An image state above a dielectric film

A film of thickness d = 50 and permittivity 2 lies on a substrate of permittivity 6, so v = (1/12)/z + (1/9)Σ (−1/6)ⁿ⁻¹/(z + 50n) over n ≥ 1. In atomic units H = −½ d²/dz² + V on the continuum z > 0, with a hard wall at 0 and V = −v. Enclose E, the lowest level.

Bounds are rounded outwards (lower ones down, upper ones up), and coefficients so as to raise the parabola. Gaps and percentages come from the printed numbers.

Near 0, v ≈ (1/12)/z + 0.002055, and far out v ≈ (5/28)/z − (200/49)/z². Since V ≥ −(5/28)/z, the Coulomb level with no nodes, n = 1, gives E ≥ −(5/28)²/(2·1²) = −25/1568. V is concave in z², so it lies below the parabola −0.00704 + 0.000003854z² that touches at z = 23. Its frequency is ω = √0.000007708, so E ≤ −0.00704 + 1.5ω ≤ −0.00287.

The positive function ψ = z (z + 45)^(0.72) exp(−(149/1500)z) has
  Hψ/ψ = V − 22201/4500000 + (1/12)/z + 0.08752/(z + 45) + 0.1008/(z + 45)².
Interval arithmetic shows that this exceeds −0.00503 everywhere, so by Barta's theorem E does too.
Some values, each from the unrounded v:
z | z·v | V | parabola | Hψ/ψ
0.5 | 0.0844 | −0.169 | −0.00704 | −0.00500
2 | 0.0873 | −0.0436 | −0.00702 | −0.00500
4 | 0.0909 | −0.0227 | −0.00698 | −0.00500
8 | 0.0974 | −0.0122 | −0.00679 | −0.00501
10 | 0.100 | −0.0100 | −0.00665 | −0.00501
20 | 0.112 | −0.00562 | −0.00550 | −0.00501
30 | 0.121 | −0.00404 | −0.00357 | −0.00501
40 | 0.128 | −0.00320 | −8.74e-4 | −0.00501
80 | 0.144 | −0.00181 | 0.0176 | −0.00499

Temple's E ≥ ⟨H⟩ − variance/(ρ − ⟨H⟩) needs a floor ρ under all but one level. Counting nodes in a staircase below V gives ρ = −0.00183. The trial φ = z (1 + (1/60)z)exp(−0.1z) has Hφ = z (−11/3600 − (1/12000)z)exp(−0.1z) + (V + (1/12)/z)φ, so ⟨H⟩ ≈ 0.0037719 − 0.0087815 = −0.0050096, the first term being kinetic, with variance 1.18e-9. Subtracting 1.18e-9/0.00318 gives E ≥ −0.005010.

Lehmann's and Ritz's bounds from z (1 + (α − 1/12)z)exp(−αz), with a geometric sequence of α chosen afresh in each row. The moments (uncertified) are Ritz's, and the variance is that of the mixture with the highest Temple bound. Gaps are relative to the binding at the best upper bound.
functions | first α | ratio | ⟨z⟩ | ⟨v⟩ | variance | lower | upper | gap/binding | seconds, given the α
1 | 0.1 | – | 17.1 | 0.00878 | 1.2e-9 | −0.00500997 | −0.00500959 | 7.6e-5 | 0.02
2 | 0.076 | 1.3 | 17.0 | 0.00883 | 1.9e-11 | −0.0050098122 | −0.0050098062 | 1.2e-6 | 0.01
3 | 0.089 | 1.2 | 17.0 | 0.00883 | 2.6e-11 | −0.0050098098 | −0.0050098084 | 2.8e-7 | 0.02

So −0.0050098098 ≤ E ≤ −0.0050098084. Half of the variance comes from z < 10 with one function, and from z < 52 with 3. Relative to the binding energy, the earlier lower bounds fall short of the best upper one by 218% (Coulomb) and 0.40% (Barta). The state is bound by about 136 meV, 0.90 nm above the wall on average.

Some low levels:
level | parabola | lower | upper
1 | −0.00287 | −0.0050099 | −0.0050098
2 | −0.00088 | −0.0017898 | −0.0017897
3 | −0.000428 | −0.0009715 | −0.0009714
4 | −0.000249 | −0.0006175 | −0.0006174
The first two levels' upper bounds give binding energies in the ratio 2.8, against 4 for 1/z.